Slowest relaxation of a stirred mixture of 2 species

N particles react by
2A ⇌ 2B, k = 4 forward, 9 back
A + B ⇌ 2B, k = 4 forward, 6 back
at rates k·nn′/N, or k·n(n − 1)/N for like reactants. Bound the master equation's least nonzero decay rate Δ, over all compositions, as N → ∞.

All bounds are rounded outwards (lower ones down, upper ones up). The percentage width comes from the printed bounds.

Write dp/dt = −Hp/N. Detailed balance holds at A:B = 3:2, so H is similar to a sum of positive terms hᵢⱼ, one for each pair of particles. Two particles: H = [[8,0,−18], [0,4,−12], [−8,−4,30]] on AA,AB,BB. So a pair term has norm at most 36.525.

Upper bounds. The fractions obey a′ = −8a² − 4ab + 24b², b′ = 8a² + 4ab − 24b². Near an equilibrium, linear observables are eigenfunctions up to an error of order 1/√N, so each nonzero eigenvalue x of the linearized dynamics is at least Δ. Its matrix is minus the Jacobian. For example, by composition A:B,
3:2 has [[56,−84], [−56,84]]/5, x(x − 28) = 0, so Δ ≤ 28.

Lower bounds. H² sums products of pair terms that coincide (≥ 0), share one particle (T) or are disjoint (R ≥ 0). If T + tR ≥ κH for n particles and some fixed t, averaging over the n-subsets of N particles gives T + tR(n − 3)/(N − 3) ≥ κH(N − 2)/(n − 2). For large N the left side is at most H², so Δ ≥ κ/(n − 2). For n = 3, κ is the least generalized eigenvalue away from the zero mode. On the class of connected states on which H acts:
AAA,AAB,ABB,BBB: H = [[24,0,−18,0], [0,16,−12,−54], [−24,−8,38,−36], [0,−8,−8,90]], T = [[384,0,−432,648], [0,448,48,−3240], [−576,32,1040,−2952], [192,−480,−656,5544]], 7κ³ − 648κ² + 14448κ − 87040 = 0, κ = 10.10
So Δ ≥ 10.1.
For n = 4, t = 1, κ is the least generalized eigenvalue away from the zero mode. On the class of connected states on which H acts:
AAAA,AAAB,AABB,ABBB,BBBB: H = [[48,0,−18,0,0], [0,36,−12,−54,0], [−48,−12,54,−36,−108], [0,−24,−16,102,−72], [0,0,−8,−12,180]], T + R = [[1920,0,−1152,648,1944], [0,1920,−96,−4968,5184], [−3072,−96,3808,−2664,−18576], [768,−2208,−1184,9672,−16128], [384,384,−1376,−2688,27576]], κ = 25.92
So Δ ≥ 12.9.

Lower bounds on Δ as n grows. Knabe's version uses only the n-particle gap ε and the pair term's norm, and the other columns are κ/(n − 2):
n | largest matrix | gap ε of H ≥ | Knabe (ε − 36.525)/(n − 2) | t = 0 | t = 1 | t = 100 | seconds
3 | 4 | 16.03 | none | 10.1 | 10.1 | 10.1 | 0.01
4 | 5 | 31.9 | none | 10.3 | 12.9 | 27.79 | 0.01
5 | 6 | 53.14 | 5.53 | 10.4 | 15.7 | 27.922 | 0.01
7 | 8 | 111.6 | 15.015 | 10.5 | 21.1 | 27.964 | 0.01
10 | 11 | 239.4 | 25.3 | 10.5 | 26.0 | 27.980 | 0.01
15 | 16 | 383.9 | 26.7 | 10.6 | 26.8 | 27.988 | 0.01
25 | 26 | 664.5 | 27.3 | 10.6 | 27.38 | 27.9937 | 0.02

So 27.9937 ≤ Δ ≤ 28, a width of 0.023% of the upper bound. A worst state (uncertified) at n = 25, t = 100 has mean composition 59:41%, against 60:40% for the best equilibrium above.